An acceptor in a cubic valence band

The Luttinger parameters are γ₁ = 1, γ₂ = 0.1 and γ₃ = 0.2. With spin-3/2 matrices J, in effective atomic units, H = 0.625p² − 0.1Σ_a p_a²J_a² − 0.2Σ_(a<b) p_ap_b(J_aJ_b + J_bJ_a) − 1/r. Enclose E, the lowest level with F_z = L_z + J_z ≡ 3/2 mod 4 and even parity, in the 3D continuum.

Bounds, including intermediate ones, are rounded outwards (lower ones down, upper ones up). Gaps and percentages come from the printed numbers.

The bands' inverse masses are 0.8 and 1.2 along [001], and 0.6 and 1.4 along [111]. The kinetic energy is ½p·Gp for a 12×12 matrix G, whose symmetric choice has eigenvalues 0.3394 (×4), 1.061 (×4), 1.4 (×2) and 1.8 (×2). The momenta commute, so −0.03iε_abc J_c + 0.13iε_abc J_c³ can be added to G_ab for free, which makes them 0.5957 (×4), 0.6080 (×4), 1.20125 (×2) and 2.39125 (×2).

The kinetic energy is at least 0.2975p², and the sector's lowest Coulomb level has n = 1, so E ≥ −1/(2·0.595·1²) ≥ −0.8404. From above, the trial function e^(−λr) with nℓ, m, spin = 1s, 0, 3/2 has ⟨H⟩ = 0.5λ² − λ, and λ = 1 gives E ≤ −0.5.

To prove E ≥ ε, show that H − ε has no negative eigenvalue. For a share t of the kinetic energy, write H − ε = [t(p² + λ²)/2 − 1/r] + W. The bracket is diagonal in the Sturmians, which are Coulomb functions with the common exponent λ and ⟨1/r⟩ = 1. Its entries are tλn − 1, with n = radial nodes + ℓ + 1, so only the first few are negative. W is a sum of squares ‖Xψ‖². Projecting each Xψ on a few Sturmians can only lower it, and leaves a finite matrix (Bazley–Fox).

Take t = 0.59, λ = 1.45 and ε = −0.6203, so that W = ½p·(G − 0.59)p + 0.0000625. Drop the last term, which is positive. Let c₁ to c₈ be ψ's coefficients on (nℓ, m, spin) = (1s, 0, 3/2), (2s, 0, 3/2), (3s, 0, 3/2), (3d, 2, −1/2), (3d, 1, 1/2), (3d, 0, 3/2), (3d, −1, −3/2), (3d, −2, −1/2). The bracket is nonnegative on all others, and on these it gives
  −0.1445c₁² + 0.711c₂² + 1.5665c₃² + 1.5665c₄² + 1.5665c₅² + 1.5665c₆² + 1.5665c₇² + 1.5665c₈².
Projected on n ≤ 2, the term in p·(G − t)p adds
  0.2229(c₁ − (√3/3)c₃ + (20√3/41)c₄ − (80√3/123)c₅ + (20√6/123)c₆ − (20√3/123)c₈)²
  + 0.06651(c₄ − 0.02526c₅ + 1.184c₆ + 0.7976c₈)²
  + 0.05008(c₅ + 1.052c₆ − 1.254c₇ − 1.386c₈)²
  + 0.04068(c₆ − 0.5047c₇ − 0.3957c₈)²
  + 0.02918(c₇ + 1.097c₈)²
  + 0.02620(c₈)².
The sum has the diagonal 0.0784, 0.711, 1.64, 1.79, 1.90, 1.79, 1.68, 1.79. Eliminating c₈ down to c₁ gives the pivots 1.79, 1.68, 1.79, 1.90, 1.76, 1.62, 0.711, 0.020. With no negative pivots, E ≥ −0.6203.

Now every square is projected on n ≤ N + 1 and ℓ ≤ max ℓ + 1. The upper bound is Rayleigh–Ritz's on n ≤ N, with its own λ, and both are checked in interval arithmetic.
N | max ℓ | functions | λ | t | lower | upper | gap/binding | seconds, given λ
1 | 0 | 1 | 1.4 | 0.59 | −0.601 | −0.500 | 0.18 | 0.09
2 | 1 | 2 | 1.4 | 0.59 | −0.583 | −0.500 | 0.15 | 0.09
3 | 2 | 8 | 1.4 | 0.57 | −0.569 | −0.5522 | 0.030 | 0.1
5 | 4 | 29 | 1.4 | 0.57 | −0.5610 | −0.55642 | 0.0082 | 0.1
7 | 5 | 59 | 1.4 | 0.57 | −0.5589 | −0.55693 | 0.0035 | 0.1
10 | 6 | 156 | 1.4 | 0.56 | −0.55787 | −0.55707 | 0.0014 | 0.2
14 | 7 | 268 | 1.4 | 0.56 | −0.55743 | −0.55710 | 5.9e-4 | 0.4
20 | 8 | 640 | 1.4 | 0.56 | −0.55724 | −0.55711 | 2.3e-4 | 2
The binding energy obeys 0.55711 ≤ −E ≤ 0.55724, and relative gaps use its lower end. The earlier lower bounds fall short of the best upper one by 51% (G's least eigenvalue) and 11% (the worked projection).

Keeping only the lowest angular momenta, at N = 14 and the same λ, with t searched afresh:
max ℓ | its weight in ψ at N = 20 (uncertified) | lower | upper
0 | 0.9509 | −0.5665 | −0.499
2 | 0.0488 | −0.55757 | −0.55657
4 | 2.8e-4 | −0.55743 | −0.55708

The best Ritz function's moments (uncertified), with the first trial's in brackets, are ⟨1/r⟩ ≈ 1.11 (1.00), ⟨r⟩ ≈ 1.37 (1.50), ⟨p²⟩ ≈ 1.37 (1.00), ⟨J_z⟩ ≈ 1.44 (1.50) and ⟨J_z²⟩ ≈ 2.16 (2.25).

Other levels, bounded the same way:
sector | level | lower | upper | level − E ≥ | ≤
F_z ≡ 1/2 mod 4, even | 1 | −0.55734 | −0.55711 | −0.00023 | 0.00013
F_z ≡ 3/2 mod 4, odd | 1 | −0.17898 | −0.17897 | 0.37813 | 0.37827
F_z ≡ 1/2 mod 4, odd | 1 | −0.17898 | −0.17897 | 0.37813 | 0.37827

Varying a factor on γ₂ and γ₃:
factor | binding at least | at most
0.3 | 0.50457 | 0.50476
0.6 | 0.51892 | 0.51912
0.9 | 0.54509 | 0.54532
1 | 0.55711 | 0.55724